The mixture A₆B₄ in a three-dimensional trap, with Gaussian forces

Six bosons A of mass 3 and four bosons B of mass 1 move in ℝ³, each with p²/2m + ½mx² (ħ = ω = 1). A pair at distance r has V = −0.5 exp(−r²) for AA, V = −0.5 exp(−r²) for AB and V = 0.5 exp(−r²) for BB. E is the ground-state energy.

Bounds, including those on the pairs' levels, are rounded outwards (lower ones down, upper ones up). The gap and percentages come from the printed numbers.

The total mass is 18 + 4 = 22. Post's identity makes H − 3/2 a sum of pair terms ½wp² + ½kr² + V, with k = mm′/22 and w = (m + m′)²/(22mm′). Bazley's projection certifies their levels.
pair | number | k | w | √(wk) | first order | level ≥
AA | 15 | 9/22 | 2/11 | 0.2727 | 0.4091 − 0.2324 | 0.1523
AB | 24 | 3/22 | 8/33 | 0.1818 | 0.2727 − 0.1403 | 0.0981
BB | 6 | 1/22 | 2/11 | 0.09091 | 0.1364 + 0.0962 | 0.1971
So E ≥ 1.5 + 15 × 0.1523 + 24 × 0.0981 + 6 × 0.1971 = 7.3215.

The internal kinetic energy of A₆ and B₄ can be reshared, since any normalized mix of pᵢ − P/N, pⱼ − P′/N′ and two species' relative momentum is conjugate to r, with P and P′ their total momenta. A share s from N bosons of total mass M gives like pairs w = 4s/M, and n unlike pairs √w = Σ√(s(N − 1)²/Mn) + √((M + M′)²/22MM′n). A gives 0.781 (was 9/11) to AA and 0.219 (was 2/11) to AB; B gives 0.952 (was 9/11) to AB and 0.048 (was 2/11) to BB (0.25 s to optimize).
pair | w, rounded down | √(wk) | first order | level ≥
AA | 0.781 × 2/9 ≥ 0.17355 | 0.26645 | 0.3997 − 0.2356 | 0.1393
AB | [√(0.219 × 25/432) + √(0.952 × 3/32) + √(11/864)]² ≥ 0.27474 | 0.19356 | 0.2903 − 0.1329 | 0.1260
BB | 0.048 × 1 ≥ 0.048000 | 0.04671 | 0.0701 + 0.1732 | 0.1478
Now E ≥ 1.5 + 15 × 0.1393 + 24 × 0.1260 + 6 × 0.1478 = 7.5003.

From above take exp(−½Σar²), with a = 0.57 for AA, 0.21 for AB and 0.013 for BB. A pair has ⟨r²⟩ = (3/2)R and ⟨exp(−r²)⟩ = (1 + R)^(−3/2), where R is its resistance in a network of conductances a. Modes within A have stiffness 6 × 0.57 + 4 × 0.21 = 4.26 and within B have stiffness 6 × 0.21 + 4 × 0.013 = 1.312. Energies are rounded up.
pair | R | (3/4)a(1/m + 1/m′) | (3/4)kR | ⟨V⟩ | all such pairs
AA | 2/4.26 ≈ 0.4695 | 0.2850 | 0.1441 | −0.2806 | 2.2275
AB | (5/6)/4.26 + (3/4)/1.312 + 1/5.040 ≈ 0.9657 | 0.2100 | 0.0988 | −0.1814 | 3.0576
BB | 2/1.312 ≈ 1.524 | 0.0195 | 0.0520 | 0.1247 | 1.1772
With the centre of mass, E ≤ 7.9623.

So 7.5003 ≤ E ≤ 7.9623. The gap 0.4620 is 5.0% of the trial state's Σ|⟨V⟩| = 9.31, and resharing closed 28% of Post's. Gaussians of the unrounded widths overshoot the reshared levels by totals of 0.0217 for AA, 0.1147 for AB and 0.3151 for BB, leaving 0.0105 for the trial state's extra kinetic energy and rounding. Attraction wins, as E is below the free 15.

Changing only AB gives:
V for AB | A's share to AB | Post | reshared | upper
0.5 exp(−r²) | 0.059 | 14.144 | 14.322 | 14.666
−0.25 exp(−r²) | 0.157 | 9.620 | 9.702 | 9.996
−exp(−r²) | 0.349 | 1.657 | 2.322 | 3.106